Bottom of the lowest band, from local energies, in a hexagonal lattice with plane group p31m

A particle in the infinite continuum has H = −∇² + V, where

V = 0.3 C₁ + 0.2 C₂ + 0.3 C₃
C₁ = cos x + cos y + cos(x − y)
C₂ = cos(2x − y) + cos(x − 2y) + cos(x + y)
C₃ = sin(2x − y) − sin(x − 2y) − sin(x + y)

The coordinates are the phases bᵢ·r of the cell's reciprocal basis, so ∇² = ∂x² + ∂x∂y + ∂y², with energies in units of ħ²b₁²/2m. Reciprocal vectors G = (h, j) have integer entries, and |G|² = h² + hj + j². Bound the least energy E₀, which is measured from V's mean.

Bounds are rounded outwards (lower ones down, upper ones up). Percentages come from the printed numbers.

Term by term V ≥ −(0.3×3 + 0.2×3 + 0.3×3) = −2.4, and subdividing the cell proves V ≥ v = −1.14. To improve on E₀ ≥ −1.14, write H = (∇ + ∇S)†·(∇ + ∇S) + ε, with S real and periodic. Here ε = V + ∇²S − |∇S|² is the local energy of exp(−S). The first term is nonnegative and annihilates exp(−S), so min ε ≤ E₀ ≤ max ε (Barta).

Build S from C₁, C₂ and C₃. Each symmetrized wave C below has −∇²C = tC, so its coefficient in ∇Cᵢ·∇Cⱼ is that in CᵢCⱼ times (tᵢ + tⱼ − t)/2.

wave | t | size at most
C₁ | 1 | 3
C₂ | 3 | 3
C₃ | 3 | 3
C₄ = cos 2x + cos 2y + cos(2x − 2y) | 4 | 3
C₅ = cos(3x − 2y) + cos(3x − y) + cos(2x − 3y) + cos(2x + y) + cos(x − 3y) + cos(x + 2y) | 7 | 6
C₆ = sin(3x − 2y) + sin(3x − y) − sin(2x − 3y) − sin(2x + y) − sin(x − 3y) − sin(x + 2y) | 7 | 6
C₇ = cos 3x + cos 3y + cos(3x − 3y) | 9 | 3
C₈ = cos(4x − 2y) + cos(2x − 4y) + cos(2x + 2y) | 12 | 3
C₉ = sin(4x − 2y) − sin(2x − 4y) − sin(2x + 2y) | 12 | 3

C₁² = 3/2 + C₁ + C₂ + (1/2) C₄, so |∇C₁|² = 3/2 + (1/2) C₁ − (1/2) C₂ − (1/2) C₄
C₁C₂ = C₁ + C₄ + (1/2) C₅, so ∇C₁·∇C₂ = (3/2) C₁ − (3/4) C₅
C₁C₃ = (1/2) C₆, so ∇C₁·∇C₃ = −(3/4) C₆
C₂² = 3/2 + C₂ + C₇ + (1/2) C₈, so |∇C₂|² = 9/2 + (3/2) C₂ − (3/2) C₇ − (3/2) C₈
C₂C₃ = −C₃ + (1/2) C₉, so ∇C₂·∇C₃ = −(3/2) C₃ − (3/2) C₉
C₃² = 3/2 − C₂ + C₇ − (1/2) C₈, so |∇C₃|² = 9/2 − (3/2) C₂ − (3/2) C₇ + (3/2) C₈

For S = s₁C₁ + s₂C₂ + s₃C₃, ε has mean −1.5 s₁² − 4.5 s₂² − 4.5 s₃², and its terms include C₁ times 0.3 − s₁ − 0.5 s₁² − 3 s₁s₂, C₂ times 0.2 − 3 s₂ + 0.5 s₁² − 1.5 s₂² + 1.5 s₃² and C₃ times 0.3 − 3 s₃ + 3 s₂s₃.

The coefficients 0.3, 1/15 and 0.1 would make ∇²S cancel V. Tuned for a term-by-term estimate, S = 0.22 C₁ + 0.077 C₂ + 0.1 C₃ gives
ε = −0.1442805 + 0.00498 C₁ − 0.0006935 C₂ + 0.0231 C₃ + 0.0242 C₄ + 0.02541 C₅ + 0.033 C₆ + 0.0238935 C₇ − 0.0061065 C₈ + 0.0231 C₉.
The waves add up to at most 0.6687 in size, so E₀ ≥ −0.813.

Tuned for the true minimum, S = 0.16 C₁ + 0.068 C₂ + 0.093 C₃ gives
ε = −0.0981285 + 0.09456 C₁ + 0.0148375 C₂ + 0.039972 C₃ + 0.0128 C₄ + 0.01632 C₅ + 0.02232 C₆ + 0.0199095 C₇ − 0.0060375 C₈ + 0.018972 C₉.
At (0, π), ε ≈ −0.240, and subdivision proves −0.241 ≤ ε ≤ 0.41 everywhere.

Since min ε is concave in S, it can be maximized numerically, and then proved by subdivision. The listed waves join S in order of their terms' sizes in the last ε above. The shortfall is measured from the upper end of −0.145660 ≤ E₀ ≤ −0.145659, which Ritz's method and a Schur complement give in 499 fully symmetric functions (the ground state is positive, so it has that symmetry).

waves in S | rounded coefficients of C₁, C₂, C₃ | E₀ ≥ | relative shortfall | time
C₁, C₂ and C₃ | 0.16, 0.068, 0.092 | −0.2338 | 61% | 41 ms
+ C₅, C₆ | 0.19, 0.066, 0.10 | −0.2011 | 38% | 45 ms
+ C₄, C₇, C₈, C₉ | 0.20, 0.071, 0.10 | −0.1559 | 7.0% | 0.1 s
+ 9 more from the previous row's ε | 0.21, 0.073, 0.10 | −0.1474 | 1.2% | 0.7 s
+ 18 more from the previous row's ε | 0.22, 0.074, 0.10 | −0.14580 | 0.097% | 1.7 s

Add one wave to C₁, C₂ and C₃ and optimize again. C₄ with a rounded coefficient of −0.0066 gives E₀ ≥ −0.2116 (removing 25% of the shortfall), C₅ with 0.0020 gives −0.2140 (22%), C₆ with 0.0035 gives −0.2128 (24%), C₇ with 0.00077 gives −0.2291 (5.3%), C₈ with −0.0011 gives −0.2306 (3.6%) and C₉ with 0.0015 gives −0.2246 (10%).

Second-order perturbation theory gives −0.3²×(3/2)/1 − 0.2²×(3/2)/3 − 0.3²×(3/2)/3 ≈ −0.2000, which is provably too low, by about 37% of |E₀|.